Lowest level of a dodecomino with attractive walls

· · A · ·
· B C · ·
D E F · G
H I J K L

In the union of these 12 unit squares, a particle has the energy ∫|∇ψ|² + ∮αψ², so that ∂ψ/∂n + αψ = 0 on the boundary. Here α = −2 on every wall. Bound the lowest eigenvalue λ, in the continuum. How does λ respond to a change of one wall?

Bounds are rounded outwards (lower ones down, upper ones up). Gaps come from the printed bounds.

A constant ψ gives λ ≤ (−2×20)/12 = −10/3. Along a straight run of squares, the energy per unit probability is at least the lowest level of an interval with the same length and end coefficients.

direction | runs | length | α at the ends | level ≥
along x | A, G | 1 | −2, −2 | −5.757
along x | BC | 2 | −2, −2 | −4.266
along x | DEF | 3 | −2, −2 | −4.039
along x | HIJKL | 5 | −2, −2 | −4.001
along y | ACFJ | 4 | −2, −2 | −4.006
along y | BEI | 3 | −2, −2 | −4.039
along y | DH, GL | 2 | −2, −2 | −4.266
along y | K | 1 | −2, −2 | −5.757

No square's two runs are cheaper than G's, so slicing gives λ ≥ −10.023.

From above, try a piecewise bilinear ψ with these corner values:

 ·  ·  0  0  ·  ·
 ·  0  0  0  ·  ·
 0  0  0  0 15 15
 0  0  0  0  1  2
 0  0  0  0  0  3

Summed over A to L, ∫|∇ψ|² = (0 + 0 + 0 + 0 + 0 + 0 + 1096 + 0 + 0 + 0 + 4 + 28)/6 = 188 and ∫ψ² = (0 + 0 + 0 + 0 + 0 + 0 + 2998 + 0 + 0 + 0 + 4 + 94)/36 = 86. The integral of ψ² is 1204/3 where α = −2. So λ ≤ −922/129 ≤ −7.147.

Hersch's method gives each shared edge its own number p, and adds p∫ψ² over that edge to the energy on one side and −p∫ψ² on the other, which changes nothing in total. Each square then separates into intervals with these Robin coefficients at their ends (α at walls), and λ is at least the lowest square's level. The table gives each interval's two coefficients and its ground state, with rounded constants and coordinates measured within the square, and adds up the exact levels, each rounded down.

square | x ends: ground state | y ends: ground state | level ≥
A | (−2, −2): cosh(2.40x − 1.2) | (2, −2): exp(2y) | −5.757 − 4.000 = −9.757
B | (−2, −1.5): cosh(2.24(1−x) − 0.81) | (−1.1, −2): cosh(2.17y − 0.56) | −5.026 − 4.697 = −9.723
C | (1.5, −2): cosh(2.01x + 0.96) | (−1.9, −2): cosh(2.36y − 1.1) | −4.042 − 5.570 = −9.612
D | (−2, −1.1): cosh(2.17(1−x) − 0.56) | (−1.5, −2): cosh(2.24y − 0.81) | −4.697 − 5.026 = −9.723
E | (1.1, −2.4): cosh(2.41x + 0.49) | (−1.9, 1.1): cosh(1.92(1−y) + 0.65) | −5.830 − 3.696 = −9.526
F | (2.4, −2): sinh(1.99x + 1.2) | (−2.4, 1.9): cosh(2.40(1−y) + 1.1) | −3.973 − 5.783 = −9.756
G | (−2, −2): cosh(2.40x − 1.2) | (2, −2): exp(2y) | −5.757 − 4.000 = −9.757
H | (−2, −1.9): cosh(2.36(1−x) − 1.1) | (−2, 1.5): cosh(2.01(1−y) + 0.96) | −5.570 − 4.042 = −9.612
I | (1.9, −2.3): cosh(2.30x + 1.2) | (−2, 1.9): cosh(2.00(1−y) + 1.8) | −5.311 − 4.008 = −9.319
J | (2.3, −2.4): cosh(2.40x + 1.9) | (−2, 2.4): sinh(1.99(1−y) + 1.2) | −5.765 − 3.973 = −9.738
K | (2.4, −2): sinh(1.99x + 1.2) | (−2, −2): cosh(2.40y − 1.2) | −3.973 − 5.757 = −9.730
L | (2, −2): exp(2x) | (−2, −2): cosh(2.40y − 1.2) | −4.000 − 5.757 = −9.757

Hence λ ≥ −9.757, set by A, G and L. Subdividing tightens this. Each row below uses the optimal p on its grid for the lower bound, and Rayleigh–Ritz with piecewise biquadratic functions for the upper one. Graded parts grow as 1:3:5:… from both ends.

parts per side | numbers p | functions | lower | upper | gap/(−upper) | time
1 | 14 | 69 | −9.757 | −9.643 | 1.2% | 6 ms
2 equal | 76 | 233 | −9.736 | −9.711 | 0.26% | 20 ms
4 graded | 344 | 849 | −9.7272 | −9.7216 | 0.058% | 30 ms
8 graded | 1456 | 3233 | −9.7247 | −9.7235 | 0.012% | 0.1 s
16 graded | 5984 | 12609 | −9.72396 | −9.72368 | 0.0029% | 0.8 s

With a single wall changed, the same two methods give these enclosures of λ, for seven of the twelve walls.

wall | α | lower | upper
top of G | −2 → 0 | −9.704 | −9.702
bottom of HIJKL | −2 → 0 | −9.704 | −9.703
left of G | −2 → 0 | −9.704 | −9.702
top of K | −2 → 0 | −9.717 | −9.716
top of B | −2 → 0 | −9.725 | −9.723
left of DH | −2 → 0 | −9.725 | −9.723
top of D | −2 → 0 | −9.725 | −9.723